Stretching zero-point energy of malononitrile

Consider the 6 bonds of malononitrile (SMILES N#CCC#N), leaving out all other motion: 1 and 2 are C–C (1.469 Å, a = 1.82 Å⁻¹); 3 and 4 are C–N (1.157 Å, a = 2.15 Å⁻¹); 5 and 6 are C–H (1.104 Å, a = 1.94 Å⁻¹). With Δrᵢ a bond's extension and aᵢ its Morse parameter, let xᵢ = aᵢΔrᵢ ∈ ℝ, pᵢ = −i∂/∂xᵢ and yᵢ = 1 − exp(−xᵢ). Wilson's kinetic matrix and B3LYP/def2-SVP force constants, rounded and without couplings under 0.4%, give symmetric matrices g and f. In cm⁻¹, H = p·gp + y·fy, with

p·gp = 9.31(p₁² + p₂²) + 12.1(p₃² + p₄²) + 68.2(p₅² + p₆²) − 3.7p₁p₂ − 11(p₁p₄ + p₂p₃) − 3.2(p₁p₅ + p₁p₆ + p₂p₅ + p₂p₆) − 3.1p₅p₆,
y·fy = 40500(y₁² + y₂²) + 110000(y₃² + y₄²) + 34900(y₅² + y₆²) + 3900y₁y₂ + 1700(y₁y₅ + y₁y₆ + y₂y₅ + y₂y₆) + 450y₅y₆.

Bound its lowest eigenvalue E. All claims are about this model, not about experiment.

Bounds, including any figure marked "at least", are rounded outwards (lower ones down, upper ones up); within lower bounds, ε and d·η/2 are rounded up, and the bonds' energies down. The percentages below come from the printed numbers.

Uncoupled, each bond would be a Morse oscillator with energy √(gᵢᵢfᵢᵢ) − gᵢᵢ/4, in all 2·611.721 + 2·1150.665 + 2·1525.733 = 6576.238. Since |2gᵢⱼpᵢpⱼ| ≤ ε(gᵢᵢpᵢ² + gⱼⱼpⱼ²) for ε = |gᵢⱼ|/√(gᵢᵢgⱼⱼ), and likewise for f, paying for the cross terms leaves the shares (0.154, 0.154, 0.481, 0.481, 0.849, 0.849) of the gᵢᵢ and (0.905, 0.905, 1, 1, 0.947, 0.947) of the fᵢᵢ. So E ≥ 2·228.87 + 2·798.67 + 2·1368.87 = 4792.82, and with one quantum in bond 1 the next level is at least 5248.43.

Completing a square with any vector field F(x) gives p·gp ≥ div F − F·g⁻¹F. Take F = N(y − η) for a matrix N with diagonal d, so that div F = Σdᵢ(1 − yᵢ), and put η = f⁻¹d/2. What remains is a quadratic form, and

E ≥ tr N − d·η/2 whenever f − Nᵀg⁻¹N ⪰ 0.

For N = diag(261.8, 261.8, 799.7, 799.7, 1440.6, 1440.6) that matrix has the pivots 29400, 29400, 26800, 22300, 2460, 8.89, and E ≥ 5004.2 − 32.89. The choice N = √(gf) makes the matrix vanish. Its trace is half the sum of the harmonic frequencies 864.2, 1104.8, 2412.0, 2413.3, 3057.3, 3110.4, which before their rounding is at least 6480.99. It has d = (565.75, 565.75, 1133.11, 1133.11, 1541.64, 1541.64) and η = (0.00580, 0.00580, 0.00515, 0.00515, 0.0217, 0.0217), whose unrounded values give d·η/2 ≤ 42.52.

From above, take the product of exp(−bᵢ(1 − mᵢ)xᵢ + bᵢyᵢ), with b = (65.96, 65.96, 95.35, 95.35, 22.62, 22.62) and means ⟨y⟩ = m = (0.00637, 0.00637, 0.00524, 0.00524, 0.0217, 0.0217). Its energy is 3267.07 (kinetic) + 3267.10 (variances) + 43.51 (m·fm). Ritz's method multiplies it by polynomials in y. Each distance below is to the best opposite bound, 6438.47 or 6438.83, relative to the anharmonic correction 42.52.

method | bound | distance | time
N diagonal | ≥ 4971.31 | 3450% | 40 ms
N on bonds that meet (22 entries) | ≥ 6398.9 | 94% | 30 ms
N full (36 entries) | ≥ 6438.47 | 0.85% | 30 ms
degree 0 (1 function) | ≤ 6577.7 | 327% | 50 ms
degree 2 (28 functions) | ≤ 6450.3 | 28% | 60 ms
degree 4 (210 functions) | ≤ 6439.9 | 3.4% | 70 ms
degree 6 (924 functions) | ≤ 6438.92 | 1.1% | 70 ms
degree 8 (3003 functions) | ≤ 6438.83 | 0.85% | 100 ms

Temple's inequality cannot start, since 5248.43 is 1190 below the trial energy. So 6438.47 ≤ E ≤ 6438.83 for malononitrile, and the uncoupled value is too high by at least 130.

Forcing some entries of N to zero, and maximizing its trace again, shows what the 5 kinds of pair with the largest |NᵢⱼNⱼᵢ| are worth; the loss is the fall in the lower bound. Couplings are relative to the geometric mean of the diagonal, and the correlation of the y's is the Ritz state's.

pairs | bonds | in g | in f | correlation | loss
(1,4) (2,3) | C–C, C–N | −0.518 | 0 | −0.268 | 910
(1,2) | C–C, C–C | −0.199 | 0.048 | −0.146 | 83
(5,6) | C–H, C–H | −0.023 | 0.006 | −0.014 | 26
(1,5) (1,6) (2,5) (2,6) | C–C, C–H | −0.063 | 0.023 | −0.040 | 65
(1,3) (2,4) | C–C, C–N | 0 | 0 | −0.009 | 36

For other masses, recalculate the full N, and the Ritz value at degree 8 with b and m adapted to the new g. A deuteron on bond 5 makes g₅₅ = 36.75 and 6033.43 ≤ E ≤ 6033.79.

Gaps and ratios use the printed bounds unless stated. Intermediate decimals and uncertified values are each rounded from full precision. The final lower bound is that of the full N, kept to eight decimals.